Two-sided bounds on the three lowest Pᵉ levels of charges −1, −1/2, +2 with masses 1, 3, ∞

Particles 1, 2 and 3 have charges −1, −1/2, +2 and masses 1, 3, ∞, and move in continuous space. With ħ = 1,
H = p₁²/2 + p₂²/6 − 2/r₁ − 1/r₂ + 0.5/r₁₂,
where r₁ and r₂ are measured from particle 3.
The Pᵉ sector has L = 1 and even parity. It has no s orbitals, so its continuum starts at E∞ = −0.5, the 2p energy of the pair (1, 3). Enclose its lowest levels E₁ ≤ E₂ ≤ E₃, relative to the binding energies Bₖ = E∞ − Eₖ.

Bounds and the final ranges are rounded outwards (lower ends down, upper ends up). Gaps, shortfalls and percentages in the text come from the printed numbers, unless stated otherwise.

Dropping the repulsion. Removing the positive term 0.5/r₁₂ lowers every level and leaves the hydrogenic energies −2/n₁² − 1.5/n₂², of which those with both particles above 2p lie in the continuum. So E₁ ≥ −0.8750 (2p2p), E₂ ≥ −0.6667 (2p3p), E₃ ≥ −0.5973 (3p2p) and E₄ ≥ −0.5938 (2p4p). Particle 1's orbital is named first, and the two are coupled to L = 1. The radial functions begin 2p ∝ r₁ exp(−r₁), 3p ∝ r₁(1 − (1/3)r₁) exp(−(2/3)r₁), 2p ∝ r₂ exp(−1.5r₂), 3p ∝ r₂(1 − 0.5r₂) exp(−r₂) and 4p ∝ r₂(1 − 0.75r₂ + 0.1125r₂²) exp(−0.75r₂).

Bazley's projection. Part of the repulsion can be put back: summed over the lowest j of these states, Cauchy–Schwarz gives 1/r₁₂ ≥ Σ |m⟩(D⁻¹)ₘₙ⟨n| with Dₘₙ = ⟨m|r₁₂|n⟩. For 2p2p, 2p3p, 3p2p and 2p4p,
D ≈ [3.06, −0.383, −0.771, −0.142; −0.383, 4.94, −0.0604, −1.08; −0.771, −0.0604, 6.52, −0.0264; −0.142, −1.08, −0.0264, 8.14],
0.5D⁻¹ ≈ [0.171, 0.0146, 0.0203, 0.00497; 0.0146, 0.105, 0.00276, 0.0143; 0.0203, 0.00276, 0.0791, 9.77e-4; 0.00497, 0.0143, 9.77e-4, 0.0634],
whose diagonal keeps 88%, 88%, 82% and 85% of their mean repulsions 0.195, 0.119, 0.0964 and 0.0749. Adding such a matrix, unrounded, to the j energies and diagonalizing gives the bounds below, for some of the j tried. States left out keep their energies, and are named in brackets where they set a bound.
j | up to | E₁ ≥ | E₂ ≥ | E₃ ≥ | E₄ ≥
1 | 2p2p | −0.7116 | −0.6667 (2p3p) | −0.5973 (3p2p) | −0.5938 (2p4p)
2 | 2p3p | −0.7111 | −0.5973 (3p2p) | −0.5938 (2p4p) | −0.5634
3 | 3p2p | −0.7082 | −0.5938 (2p4p) | −0.5636 | −0.5600 (2p5p)
4 | 2p4p | −0.7081 | −0.5661 | −0.5600 (2p5p) | −0.5417 (2p6p)
5 | 2p5p | −0.7080 | −0.5661 | −0.5417 (2p6p) | −0.5322
6 | 2p6p | −0.7080 | −0.5661 | −0.5322 | −0.5307 (2p7p)
7 | 2p7p | −0.7080 | −0.5661 | −0.5322 | −0.5235 (2p8p)
8 | 2p8p | −0.7080 | −0.5661 | −0.5322 | −0.5194
13 | 2p13p | −0.7079 | −0.5661 | −0.5322 | −0.5194

Temple and Lehmann. Take the bound on E₄ as ρ = −0.5194. No level lies between E₃ and ρ, so (H − E₃)(H + 0.5194) ≥ 0. Any ψ with ⟨H⟩ < −0.5194 and variance σ² then gives E₃ ≥ ⟨H⟩ − σ²/(−0.5194 − ⟨H⟩). Temple's bound uses the third Rayleigh–Ritz function, and Lehmann's the function that maximizes the right-hand side, among
ψ = AP(Ω) exp(−r₁ − 0.63r₂) + AP(Ω − 1) exp(−0.63r₁ − 1.5r₂) + AP(Ω − 2) exp(−1.2r₁ − 1.2r₂),
where wⱼ = xⱼ + iyⱼ, A = w₁z₂ − z₁w₂, and each P(n) is any polynomial of degree n in r₁, r₂, r₁₂ (absent for n < 0). For φ = A exp(−r₁ − 0.63r₂), with θᵢ the angle at particle i,
Hφ/φ ≈ −0.56615 − 0.58/r₂ + 0.5/r₁₂,
[H, r₁₂]φ/φ ≈ −8/(3r₁₂) + cos θ₁ + 0.21 cos θ₂,
so a factor 1 + 0.1875r₁₂ cancels φ's pole at r₁₂ = 0. The table gives the Ritz upper bound, that function's variance, the two lower bounds, and the gap from Lehmann to Ritz.
Ω | terms | Ritz | σ² | Temple | Lehmann | gap/B₃ | seconds
1 | 5 | −0.485 | 0.0133 | – | – | – | 0.02
2 | 15 | −0.52759 | 7.63e-4 | −0.621 | −0.558 | 0.98 | 0.04
3 | 34 | −0.53068 | 1.07e-4 | −0.5402 | −0.5318 | 0.036 | 0.09
4 | 65 | −0.530969 | 1.114e-5 | −0.53194 | −0.531036 | 0.0022 | 0.2
5 | 111 | −0.5309877 | 6.78e-7 | −0.531047 | −0.5309928 | 1.6e-4 | 0.5
6 | 175 | −0.53098854 | 3.41e-8 | −0.5309915 | −0.53098917 | 2.0e-5 | 2
7 | 260 | −0.530988573 | 3.12e-9 | −0.53098885 | −0.53098871 | 4.4e-6 | 4
Up to Ω = 1 the Ritz value exceeds −0.5194, so no lower bound is given. Interval arithmetic certifies −0.53098871 ≤ E₃ ≤ −0.530988573, and the upper bound gives the scale B₃ ≈ 0.03099.

A certificate of 10 terms:
ψ = (r₁ − 2.5r₁₂ − 5r₂² − 0.38r₁r₁₂ + 0.8r₂³ + 0.066r₂²r₁₂ + 0.033r₁r₂r₁₂) A exp(−r₁ − 0.63r₂) + (4.1r₁₂ + 2.3r₁²) A exp(−0.63r₁ − 1.5r₂) + (6.7) A exp(−1.2r₁ − 1.2r₂)
has ⟨H⟩ ≈ −0.52890 and σ² ≈ 7.55e-5. Subtracting 7.55e-5/0.0095 gives E₃ ≥ −0.5369, which is 0.19 B₃ short of the upper bound. Refitting without each term in turn, with unrounded coefficients, multiplies the shortfall by 1.2, 2.4, 5.1, 1.2, 5.8, 2.0, 1.1, 1.6, 2.4, 1.0. With so few terms the bound is still weaker than Bazley's −0.5322.

Uncertified moments of three trial functions for E₃, where a cusp is the mean logarithmic slope of ψ/A at contact:
function | Ritz, Ω = 2 | Lehmann, Ω = 2 | Ritz, Ω = 7
⟨r₁⟩ | 2.722 | 2.876 | 2.591
⟨r₂⟩ | 8.707 | 8.675 | 11.53
⟨r₁₂⟩ | 9.413 | 9.520 | 11.99
⟨1/r₁₂⟩ | 0.1298 | 0.1215 | 0.1009
cusp in r₁ (Kato's value: −1) | −1.009 | −1.002 | −1.000
cusp in r₂ (Kato's value: −1.5) | −1.619 | −1.535 | −1.500
cusp in r₁₂ (Kato's value: 0.1875) | −0.0316 | 0.0567 | 0.182

Level 2. The lower bound on E₃, rounded down, now serves as ρ = −0.531, with
ψ = AP(Ω) exp(−r₁ − 0.85r₂) + AP(Ω − 1) exp(−0.85r₁ − 1.5r₂) + AP(Ω − 2) exp(−1.5r₁ − 1.5r₂). Its first term has Hφ/φ ≈ −0.62042 − 0.433/r₂ + 0.5/r₁₂.
Ω | terms | Ritz | σ² | Temple | Lehmann | gap/B₂ | seconds
1 | 5 | −0.5569 | 0.00210 | −0.638 | −0.621 | 1.0 | 0.03
2 | 15 | −0.5619 | 1.33e-4 | −0.5663 | −0.5636 | 0.027 | 0.05
3 | 34 | −0.56216 | 1.35e-5 | −0.56260 | −0.56228 | 0.0019 | 0.1
4 | 65 | −0.5621684 | 5.27e-7 | −0.562186 | −0.5621773 | 1.4e-4 | 0.3
5 | 111 | −0.5621686 | 5.09e-8 | −0.5621703 | −0.5621698 | 1.9e-5 | 0.6
6 | 175 | −0.562168613 | 7.77e-9 | −0.56216887 | −0.56216880 | 3.0e-6 | 1
7 | 260 | −0.562168614 | 1.76e-9 | −0.562168671 | −0.562168653 | 6.3e-7 | 4
So −0.562168653 ≤ E₂ ≤ −0.562168614, and the upper bound gives the scale B₂ ≈ 0.06217.

A certificate of 9 terms:
ψ = (r₂ + 0.66r₁₂ + 0.19r₂³ − 0.052r₁r₂² + 0.055r₁r₂r₁₂) A exp(−r₁ − 0.85r₂) + (−17 + 2.9r₁ − 2.7r₁₂ − 0.48r₁²) A exp(−0.85r₁ − 1.5r₂)
has ⟨H⟩ ≈ −0.56181 and σ² ≈ 1.03e-4. Subtracting 1.03e-4/0.03081 gives E₂ ≥ −0.5652, which is 0.049 B₂ short of the upper bound. Refitted without each term in turn, the shortfall grows by factors of 1.5, 1.8, 19, 1.7, 1.9, 5.5, 2.5, 3.2, 1.4.

Where the slack in E₂ is. By quadrature, each range of the larger distance holds these shares of the Ritz function's probability and variance:
max(r₁, r₂) | probability at Ω = 5 | σ² at Ω = 2 | σ² at Ω = 5
below 1 | 0.1% | 10.4% | 12.9%
1 to 3 | 4.0% | 45.9% | 58.0%
3 to 6 | 53.3% | 27.3% | 22.6%
6 to 20 | 42.6% | 16.4% | 6.4%
above 20 | < 0.1% | < 0.1% | 0.1%

Level 1. The lower bound on E₂, rounded down, now serves as ρ = −0.563, with
ψ = AP(Ω) exp(−r₁ − 1.1r₂) + AP(Ω − 1) exp(−0.85r₁ − 1.5r₂) + AP(Ω − 1) exp(−1.9r₁ − 1.9r₂). Its first term has Hφ/φ ≈ −0.70167 − 4/(15r₂) + 0.5/r₁₂.
Ω | terms | Ritz | σ² | Temple | Lehmann | gap/B₁ | seconds
0 | 1 | −0.6765 | 0.00914 | −0.758 | −0.758 | 0.42 | 0.02
1 | 6 | −0.69515 | 6.85e-4 | −0.7004 | −0.6985 | 0.017 | 0.03
2 | 18 | −0.69570 | 5.93e-5 | −0.69615 | −0.69602 | 0.0016 | 0.07
3 | 40 | −0.695719 | 5.36e-6 | −0.695760 | −0.695747 | 1.4e-4 | 0.2
4 | 75 | −0.69572027 | 4.21e-7 | −0.6957235 | −0.6957227 | 1.2e-5 | 0.4
5 | 126 | −0.69572034 | 4.78e-8 | −0.69572071 | −0.69572060 | 1.3e-6 | 1
6 | 196 | −0.695720346 | 8.45e-9 | −0.695720410 | −0.695720390 | 2.2e-7 | 2
So −0.695720390 ≤ E₁ ≤ −0.695720346, and the upper bound gives the scale B₁ ≈ 0.1957.

A certificate of 8 terms:
ψ = (r₂ − 1.8r₁ + 0.25r₁r₂) A exp(−r₁ − 1.1r₂) + (16 + 2.1r₁₂ − 0.14r₁r₂ + 0.25r₂r₁₂ − 0.13r₁₂²) A exp(−0.85r₁ − 1.5r₂)
has ⟨H⟩ ≈ −0.695630 and σ² ≈ 4.06e-5. Subtracting 4.06e-5/0.13263 gives E₁ ≥ −0.69594, which is 0.0011 B₁ short of the upper bound. Refitted without each term in turn, the shortfall grows by factors of 11, 12, 4.8, 180, 25, 1.2, 2.5, 4.6.

What mattered for E₁. With the space at Ω = 5 restricted in one way at a time, the unrounded bounds lie this far from the unrounded Ritz value at Ω = 6, in units of B₁:
restriction | terms | Ritz above | Lehmann below
full space | 126 | 2.6e-8 | 1.3e-6
without exp(−0.85r₁ − 1.5r₂) | 91 | 9.8e-7 | 1.5e-5
without exp(−1.9r₁ − 1.9r₂) | 91 | 9.9e-7 | 3.0e-5
no r₁₂ in P | 51 | 0.012 | 0.088
even powers of r₁₂ in P | 78 | 3.0e-4 | 0.012
P linear in r₁₂ | 86 | 3.9e-5 | 7.3e-4
P quadratic in r₁₂ | 108 | 5.3e-7 | 2.0e-5
exact cusps for each exponential | 80 | 3.1e-7 | 8.5e-6

Bazley's slack. At j = 13, with an eigenvector of about 0.989 2p2p − 0.11 3p2p − 0.097 2p3p − 0.023 2p4p + …, the bound E₁ ≥ −0.7079 falls short of the best upper bound by 0.062 B₁. By the unrounded bounds, adding the single state 3p3p recovers 0.40% of the shortfall, 3d3d 6.0%, 3p4p 0.065%, 3d4d 0.82%, 4p3p 0.052% and 4d3d 1.2%. These gains needn't add, and these states together recover 11%.

What follows. Far out, particle 2 feels −0.5/r and has reduced mass 3, so B = 0.375/ν² defines an effective quantum number ν. The last 3 columns show how far each lower bound falls short of the best upper one, divided by that level's scale.
k | Bₖ | ν | no repulsion | Bazley | Lehmann
1 | 0.195720346 to 0.195720390 | 1.384 to 1.385 | 0.92 | 0.062 | 2.2e-7
2 | 0.062168614 to 0.062168653 | 2.456 to 2.457 | 1.7 | 0.063 | 6.3e-7
3 | 0.030988573 to 0.030988710 | 3.478 to 3.479 | 2.1 | 0.039 | 4.4e-6